Anticommuting sets for six Pauli strings on four qubits

Each site has a spin ½ with Pauli matrices X, Y, Z, and a string is a product of these. Enclose the lowest eigenvalue E₀ of
  (a) H = X₂ + Z₁X₂ + Y₁X₂ − Z₁Z₂ − X₁X₃ + 2Z₂X₄
  (b) H = −3X₂ − 2Z₁X₂ − Y₁X₂ − Z₁Z₂ + 2X₁X₃ − Z₂X₄
  (c) H = 2X₂ − Z₁X₂ − 2Y₁X₂ − Z₁Z₂ + 2X₁X₃ − 2Z₂X₄

Bounds are rounded outwards (lower ones down, upper ones up). Percentages come from the rounded numbers as printed.

(a) Giving each term its own lowest eigenvalue, E₀ ≥ −7. These terms anticommute:
  X₂ with Z₁Z₂, Z₂X₄
  Z₁X₂ with Y₁X₂, Z₁Z₂, X₁X₃, Z₂X₄
  Y₁X₂ with X₁X₃, Z₂X₄
  Z₁Z₂ with X₁X₃
A sum Σ aP of mutually anticommuting strings squares to Σ a², so it is at least −√(Σ a²). Splitting the terms into such groups,
  Z₁X₂ + Y₁X₂ + 2Z₂X₄ ≥ −√(1 + 1 + 4) = −√6
  −Z₁Z₂ − X₁X₃ ≥ −√(1 + 1) = −√2
  X₂ ≥ −1
and E₀ ≥ −1 − √2 − √6 ≥ −4.8638.

Putting a = ⟨P⟩ gives Σ⟨P⟩² ≤ 1 on any such set. These inequalities can be added with weights, even where the sets overlap. The weighted sets
  1 × {Z₁X₂, Z₁Z₂, X₁X₃}
  1 × {X₂, Z₂X₄}
  1 × {Z₁X₂, Y₁X₂, Z₂X₄}
add up to ⟨X₂⟩² + 2⟨Z₁X₂⟩² + ⟨Y₁X₂⟩² + ⟨Z₁Z₂⟩² + ⟨X₁X₃⟩² + 2⟨Z₂X₄⟩² ≤ 3. By Cauchy–Schwarz, with each squared coupling divided by its coefficient in that sum,
  ⟨H⟩² ≤ 3·(1 + 1/2 + 1 + 1 + 1 + 4/2) = 39/2,
so E₀ ≥ −√78/2 ≥ −4.4159.

For an upper bound, take these blocks side by side (unnormalized, with Z = 1 on ↑):
  6|↑↑⟩ − 2|↑↓⟩ + (2 + i)|↓↑⟩ − i|↓↓⟩ on sites 1 and 2, with ⟨X₁⟩ = 12/23, ⟨X₂⟩ = −13/23, ⟨Z₂⟩ = 18/23, ⟨Y₁X₂⟩ = −8/23, ⟨Z₁X₂⟩ = −11/23, ⟨Z₁Z₂⟩ = 14/23
  |↑⟩ + |↓⟩ on site 3, with ⟨X₃⟩ = 1
  |↑⟩ − |↓⟩ on site 4, with ⟨X₄⟩ = −1
A term's mean is the product of its parts' means in the blocks. This gives ⟨H⟩ = −13/23 − 11/23 − 8/23 − 14/23 − 12/23 + 2·(18/23)·(−1) = −94/23 ≤ −4.0869.

Hence −4.4159 ≤ E₀ ≤ −4.0869, a gap of 8.1% of the trial energy's depth below the spectrum's mean (at 0). Numerically (uncertified) E₀ ≈ −4.1231, so the lower bound has 89% of the slack.

(b) Term by term, E₀ ≥ −10. Grouping the terms,
  −3X₂ − Z₁Z₂ ≥ −√(9 + 1) = −√10
  −2Z₁X₂ − Y₁X₂ + 2X₁X₃ ≥ −√(4 + 1 + 4) = −3
  −Z₂X₄ ≥ −1
and E₀ ≥ −4 − √10 ≥ −7.1623.

The weighted sets
  1 × {X₂, Z₁Z₂}
  2 × {Z₁X₂, Y₁X₂, X₁X₃}
  1 × {Z₁X₂, Z₁Z₂, X₁X₃}
  2 × {X₂, Z₂X₄}
add up to 3⟨X₂⟩² + 3⟨Z₁X₂⟩² + 2⟨Y₁X₂⟩² + 2⟨Z₁Z₂⟩² + 3⟨X₁X₃⟩² + 2⟨Z₂X₄⟩² ≤ 6. By Cauchy–Schwarz,
  ⟨H⟩² ≤ 6·(9/3 + 4/3 + 1/2 + 1/2 + 4/3 + 1/2) = 43,
so E₀ ≥ −√43 ≥ −6.5575.

For an upper bound, take these blocks side by side:
  6|↑↑⟩ + 4|↑↓⟩ + (−2 + i)|↓↑⟩ + (−2 + i)|↓↓⟩ on sites 1 and 2, with ⟨X₁⟩ = −20/31, ⟨X₂⟩ = 29/31, ⟨Z₂⟩ = ⟨Y₁X₂⟩ = ⟨Z₁Z₂⟩ = 10/31, ⟨Z₁X₂⟩ = 19/31
  |↑⟩ + |↓⟩ on site 3, with ⟨X₃⟩ = 1
  |↑⟩ + |↓⟩ on site 4, with ⟨X₄⟩ = 1
This gives ⟨H⟩ = −3·(29/31) − 2·(19/31) − 10/31 − 10/31 + 2·(−20/31) − 10/31 = −195/31 ≤ −6.2903.

Hence −6.5575 ≤ E₀ ≤ −6.2903, a gap of 4.2% of the trial energy's depth below the spectrum's mean (at 0). Numerically E₀ ≈ −6.3166, so the lower bound has 90% of the slack.

(c) Term by term, E₀ ≥ −10. Grouping the terms,
  2X₂ − 2Z₂X₄ ≥ −√(4 + 4) = −2√2
  −Z₁X₂ − 2Y₁X₂ + 2X₁X₃ ≥ −√(1 + 4 + 4) = −3
  −Z₁Z₂ ≥ −1
and E₀ ≥ −4 − 2√2 ≥ −6.8285.

The weighted sets
  1 × {X₂, Z₁Z₂}
  3 × {Z₁X₂, Y₁X₂, X₁X₃}
  1 × {Z₁X₂, Z₁Z₂, X₁X₃}
  3 × {X₂, Z₂X₄}
  1 × {Z₁X₂, Y₁X₂, Z₂X₄}
add up to 4⟨X₂⟩² + 5⟨Z₁X₂⟩² + 4⟨Y₁X₂⟩² + 2⟨Z₁Z₂⟩² + 4⟨X₁X₃⟩² + 4⟨Z₂X₄⟩² ≤ 9. By Cauchy–Schwarz,
  ⟨H⟩² ≤ 9·(4/4 + 1/5 + 4/4 + 1/2 + 4/4 + 4/4) = 423/10,
so E₀ ≥ −6.5039.

For an upper bound, take these blocks side by side:
  (1 − 2i)|↑↑⟩ + (−3 + 2i)|↑↓⟩ − 3|↓↑⟩ + 7|↓↓⟩ on sites 1 and 2, with ⟨X₁⟩ = ⟨Z₂⟩ = −12/19, ⟨X₂⟩ = −14/19, ⟨Y₁X₂⟩ = 10/19, ⟨Z₁X₂⟩ = 7/19, ⟨Z₁Z₂⟩ = 8/19
  |↑⟩ + |↓⟩ on site 3, with ⟨X₃⟩ = 1
  |↑⟩ − |↓⟩ on site 4, with ⟨X₄⟩ = −1
This gives ⟨H⟩ = 2·(−14/19) − 7/19 − 2·(10/19) − 8/19 + 2·(−12/19) − 2·(−12/19)·(−1) = −111/19 ≤ −5.8421.

Hence −6.5039 ≤ E₀ ≤ −5.8421, a gap of 11% of the trial energy's depth below the spectrum's mean (at 0). Numerically E₀ ≈ −5.8730, so the lower bound has 95% of the slack.